Mean-field theory and entanglement in a compass model in a field on a triangle

Each site has a spin ½ with Pauli matrices X, Y, Z, and a string is a product of these. Is the lowest energy of a product of single-site states also a lower bound on the lowest eigenvalue E₀?
  (a) H = −2X₁X₂ − 2Z₁Z₃ − 2Y₂Y₃ − X₁ − X₂ − X₃ − Z₁ − Z₂ − Z₃
  (b) H = 4Y₁Y₂ + 4X₁X₃ + 4Z₂Z₃ − Z₁ − Z₂ − Z₃

Bounds are rounded outwards (lower ones down, upper ones up). Percentages come from the rounded numbers as printed.

(a) Such a product, with Bloch vectors (xᵢ, yᵢ, zᵢ), has the energy E = −2x₁x₂ − 2z₁z₃ − 2y₂y₃ − x₁ − x₂ − x₃ − z₁ − z₂ − z₃. Each vector has length at most 1, so with one Lagrange multiplier for each site,
  L = 5(x₁² + z₁²) + 3(x₂² + y₂² + z₂²) + 3(x₃² + y₃² + z₃²) ≤ 11,
and completing the squares gives
  2E + L + 94/33 = (1/3)(3x₃ − 1)² + (1/3)(3y₂ − 2y₃)² + (5/3)y₃² + (1/3)(3z₂ − 1)² + (1/3)(−2x₁ + 3x₂ − 1)² + (1/33)(11x₁ − 5)² + (1/3)(−2z₁ + 3z₃ − 1)² + (1/33)(11z₁ − 5)².
So every product of single-site states, and every mixture of them, has E ≥ −(11 + 94/33)/2 = −457/66 ≥ −6.9243.

Now allow entanglement, and take the state (unnormalized, with Z = 1 on ↑):
  6|↑↑↑⟩ + 2|↑↑↓⟩ + 4|↑↓↑⟩ + 2|↓↑↑⟩ + |↓↑↓⟩ + 2|↓↓↑⟩ on sites 1, 2 and 3, with ⟨X₁⟩ = 44/65, ⟨Z₁⟩ = 47/65, ⟨X₂⟩ = 56/65, ⟨Z₂⟩ = 5/13, ⟨X₃⟩ = 28/65, ⟨Z₃⟩ = 11/13, ⟨X₁X₂⟩ = 8/13, ⟨Z₁Z₃⟩ = 41/65, ⟨Y₂Y₃⟩ = 4/13
This gives ⟨H⟩ = −2·(8/13) − 2·(41/65) − 2·(4/13) − 44/65 − 56/65 − 28/65 − 47/65 − 5/13 − 11/13 = −457/65 ≤ −7.0307. That is 1.5% deeper than the bound on products. So mean-field theory gives no lower bound, and every ground state is entangled.

On any set of mutually anticommuting strings P, Σ⟨P⟩² ≤ 1, because the operator Σ⟨P⟩P has the mean Σ⟨P⟩² and squares to that same number. These inequalities can be added with weights. The weighted sets
  1 × {X₁, Z₁}
  2 × {X₁X₂, Z₁Z₃, Y₂Y₃}
  1 × {Y₂Y₃, X₂, Z₂}
  1 × {Y₂Y₃, X₃, Z₃}
add up to 2⟨X₁X₂⟩² + 2⟨Z₁Z₃⟩² + 4⟨Y₂Y₃⟩² + ⟨X₁⟩² + ⟨X₂⟩² + ⟨X₃⟩² + ⟨Z₁⟩² + ⟨Z₂⟩² + ⟨Z₃⟩² ≤ 5. By Cauchy–Schwarz, with each squared coupling divided by its coefficient in that sum,
  ⟨H⟩² ≤ 5·(4/2 + 4/2 + 4/4 + 1 + 1 + 1 + 1 + 1 + 1) = 55,
so all states have ⟨H⟩ ≥ −√55 ≥ −7.4162.

Hence −7.4162 ≤ E₀ ≤ −7.0307, a gap of 5.5% of the trial energy's depth below the spectrum's mean (at 0). Numerically (uncertified) E₀ ≈ −7.0781, so the lower bound has 88% of the slack.

(b) Here E = 4y₁y₂ + 4x₁x₃ + 4z₂z₃ − z₁ − z₂ − z₃. With
  L = 4(x₁² + y₁² + z₁²) + 4(y₂² + z₂²) + 4(x₃² + z₃²) ≤ 12,
we have
  2E + L + 1/2 = 4(x₁ + x₃)² + 4(y₁ + y₂)² + (1/4)(4z₁ − 1)² + (1/4)(4z₂ + 4z₃ − 1)².
So every product of single-site states has E ≥ −(12 + 1/2)/2 = −25/4 = −6.25.

Now allow entanglement, and take the state:
  4|↑↑↓⟩ + 4|↑↓↑⟩ − 3|↓↑↑⟩ on sites 1, 2 and 3, with ⟨Z₁⟩ = 23/41, ⟨Z₂⟩ = ⟨Z₃⟩ = 9/41, ⟨X₁X₃⟩ = ⟨Y₁Y₂⟩ = −24/41, ⟨Z₂Z₃⟩ = −23/41
This gives ⟨H⟩ = 4·(−24/41) + 4·(−24/41) + 4·(−23/41) − 23/41 − 9/41 − 9/41 = −325/41 ≤ −7.9268. That is 27% deeper than the bound on products, so the ground state is entangled.

The weighted sets
  1 × {Y₁Y₂, Z₂}
  1 × {Y₁Y₂, X₁X₃, Z₁}
  1 × {X₁X₃, Z₃}
  5 × {Y₁Y₂, X₁X₃, Z₂Z₃}
add up to 7⟨Y₁Y₂⟩² + 7⟨X₁X₃⟩² + 5⟨Z₂Z₃⟩² + ⟨Z₁⟩² + ⟨Z₂⟩² + ⟨Z₃⟩² ≤ 8. By Cauchy–Schwarz,
  ⟨H⟩² ≤ 8·(16/7 + 16/7 + 16/5 + 1 + 1 + 1) = 3016/35,
so all states have ⟨H⟩ ≥ −9.2829.

Hence −9.2829 ≤ E₀ ≤ −7.9268, a gap of 17% of the trial energy's depth below the spectrum's mean (at 0). Numerically E₀ ≈ −7.9282, so the lower bound has over 99% of the slack.